The best order of 6 unequal ions on a ring

6 classical particles move on a circle of radius 1: 4 of kind A (charge q = 2), 1 of kind B (charge q = 6) and 1 of kind C (charge q = 9). A pair at chord distance r adds qq′/r. Find the order in the ground state, and enclose its energy E₀.

Bounds, including the cost of other orders, are rounded outwards (lower ones down, upper ones up), and the closest rival's energy down and its slack up. Percentages come from the printed bounds.

Clusters first. Each pair is best off diametrically opposite, which gives AA 6 × 2, AB 4 × 6, AC 4 × 9, BC 1 × 27. So E₀ ≥ 99. The sum of a triple's three such pair energies has the minimum (certified as below) AAA 6.928 (×4), AAB 15.816 (×6), AAC 22.265 (×6), ABC 46.755 (×4). Each pair lies in 4 triples, and dividing the total by 4 gives E₀ ≥ 110.80. The 15 clusters of 4, divided by 6, give 120.20. The 6 clusters of 5, divided by 4, give 128.30.

In a fixed cyclic order a pair's angle θ stays between 0 and 2π, and with r = 2 sin(θ/2) its energy has a second derivative of at least (1/8)qq′. Under shifts δ with Σqδ = 0, the pairs' Taylor terms ½ × (1/8)qq′(δ − δ′)² add up to (23/16)Σqδ², as Σq = 23. So trial angles with net torques G (per radian) bound their whole order by E ≥ E_trial − Σ (4/23)G²/q. Take AABAAC at 0, 43, 105, 168, 211, 285 degrees. For each later particle, a row gives the distance, the pair energy and the torque on that particle, each calculated from the angles.
A₁ | 0.733, 5.457, 6.927 | 1.587, 7.563, 2.902 | 1.989, 2.011, 0.106 | 1.927, 2.075, −0.288 | 1.218, 14.784, −9.634
A₂ | 1.03, 11.65, 9.694 | 1.774, 2.255, 0.587 | 1.989, 2.011, 0.106 | 1.714, 10.5, −3.154
B₃ | 1.045, 11.483, 9.37 | 1.597, 7.513, 2.831 | 2, 27, 0
A₄ | 0.733, 5.457, 6.927 | 1.705, 10.555, 3.234
A₅ | 1.204, 14.955, 9.923
particle | G | slack
A₁ | −0.013 | 1.5×10⁻⁵
A₂ | −0.306 | 0.0081
B₃ | 0.395 | 0.0045
A₄ | −0.098 | 0.00084
A₅ | −0.347 | 0.010
C₆ | 0.369 | 0.0026
The rows' pair energies sum to 31.89 + 26.416 + 45.996 + 16.012 + 14.955. The minimum for AABAAC is therefore in [135.242, 135.269].

trial for AABAAC | lower | upper | gap/E₀
equal spacing | 114 | 139 | 18%
equilibrium rounded to 5° | 134.49 | 135.35 | 0.64%
equilibrium rounded to 1° | 135.242 | 135.269 | 0.020%
equilibrium rounded to 0.1° | 135.26455 | 135.26490 | 0.00026%
Measured from the final upper bound, the cluster bounds leave 27%, 18%, 11% and 5.1%.

The closest rival, AAABAC, taken at 0, 42, 83, 144, 209, 286, has the torques 0.19, −0.293, −0.329, 0.505, 0.096, −0.169, so it can't go below its energy less its slack, 135.416 − 0.029 = 135.387. Certifying all 3 orders (up to rotation and reflection) at their equilibria, in interval arithmetic, took under 0.01 s.
rank | order | spacings, each to the nearest degree | E, at least
1 | AABAAC | 43, 63, 63, 43, 75, 75 | 135.26485
2 | AAABAC | 42, 41, 62, 65, 77, 74 | 135.411
3 | AAAABC | 41, 40, 40, 62, 103, 74 | 136.033
The first equilibrium's energy is at most 135.26486. So 135.26485 ≤ E₀ ≤ 135.26486, and the ground state is AABAAC. Any inequivalent order costs at least 0.14 more, about 0.10% of E₀.